The mixture A₄BC in a one-dimensional trap, with Gaussian forces

Four bosons A of mass 1, one particle B of mass 3 and one particle C of mass 3 move in ℝ, each with p²/2m + ½mx² (ħ = ω = 1). A pair at distance r has V = −0.5 exp(−r²) for AA, V = exp(−r²) for AB, V = −exp(−r²) for AC and V = −1.5 exp(−r²) for BC. E is the ground-state energy.

Bounds, including those on the pairs' levels, are rounded outwards (lower ones down, upper ones up). The gap and percentages come from the printed numbers.

The total mass is 4 + 3 + 3 = 10. Post's identity makes H − 1/2 a sum of pair terms ½wp² + ½kr² + V, with k = mm′/10 and w = (m + m′)²/(10mm′). Bazley's projection certifies their levels.
pair | number | k | w | √(wk) | first order | level ≥
AA | 6 | 1/10 | 2/5 | 0.2000 | 0.1000 − 0.2887 | −0.2313
AB | 4 | 3/10 | 8/15 | 0.4000 | 0.2000 + 0.6547 | 0.7161
AC | 4 | 3/10 | 8/15 | 0.4000 | 0.2000 − 0.6547 | −0.5270
BC | 1 | 9/10 | 2/5 | 0.6000 | 0.3000 − 1.1619 | −0.9293
So E ≥ 0.5 − 6 × 0.2313 + 4 × 0.7161 − 4 × 0.5270 − 0.9293 = −1.0607.

The internal kinetic energy of A₄ can be reshared, since any normalized mix of pᵢ − P/N, pⱼ − P′/N′ and two species' relative momentum is conjugate to r, with P and P′ their total momenta. A share s from N bosons of total mass M gives like pairs w = 4s/M, and n unlike pairs √w = Σ√(s(N − 1)²/Mn) + √((M + M′)²/10MM′n). A gives 0.53 (was 2/5) to AA, 0.1 (was 3/10) to AB and 0.37 (was 3/10) to AC (0.34 s to optimize).
pair | w, rounded down | √(wk) | first order | level ≥
AA | 0.53 × 1 ≥ 0.53000 | 0.2302 | 0.1151 − 0.2752 | −0.1998
AB | [√(0.1 × 9/16) + √(49/480)]² ≥ 0.30988 | 0.30489998 | 0.1524 + 0.7042 | 0.6746
AC | [√(0.37 × 9/16) + √(49/480)]² ≥ 0.60172 | 0.42487 | 0.2124 − 0.6433 | −0.5022
BC | 2/5 ≥ 0.40000 | 0.6000 | 0.3000 − 1.1619 | −0.9293
Now E ≥ 0.5 − 6 × 0.1998 + 4 × 0.6746 − 4 × 0.5022 − 0.9293 = −0.9385.

From above take exp(−½Σar²), with a = 0.23 for AA, 0.042 for AB, 0.59 for AC and 1.4 for BC. A pair has ⟨r²⟩ = (1/2)R and ⟨exp(−r²)⟩ = (1 + R)^(−1/2), where R is its resistance in a network of conductances a. Modes within A have stiffness 4 × 0.23 + 1 × 0.042 + 1 × 0.59 = 1.552. Energies are rounded up.
pair | R | (1/4)a(1/m + 1/m′) | (1/4)kR | ⟨V⟩ | all such pairs
AA | 2/1.552 ≈ 1.2887 | 0.1150 | 0.0323 | −0.3305 | −1.0992
AB | (3/4)/1.552 + 1/1.0467 ≈ 1.4386 | 0.0140 | 0.1079 | 0.6404 | 3.0492
AC | (3/4)/1.552 + 1/2.510 ≈ 0.88165 | 0.1967 | 0.0662 | −0.7290 | −1.8644
BC | 1/1.557 ≈ 0.6423 | 0.2334 | 0.1446 | −1.1704 | −0.7924
With the centre of mass, E ≤ −0.2068.

So −0.9385 ≤ E ≤ −0.2068. The gap 0.7317 is 8.5% of the trial state's Σ|⟨V⟩| = 8.63, and resharing closed 14% of Post's. Gaussians of the unrounded widths overshoot the reshared levels by totals of 0.0265 for AA, 0.5102 for AB, 0.0401 for AC and 0.0592 for BC, leaving 0.0957 for the trial state's extra kinetic energy and rounding. Attraction wins, as E is below the free 3. Without the trap this state has internal energy −1.741 or less, so some of the atoms bind by themselves.

Changing only AB gives:
V for AB | A's share to AB | Post | reshared | upper
−exp(−r²) | 0.29 | −6.034 | −6.032 | −5.996
0.5 exp(−r²) | 0.037 | −1.937 | −1.749 | −1.542
2 exp(−r²) | 0.23 | −0.152 | −0.139 | 2.107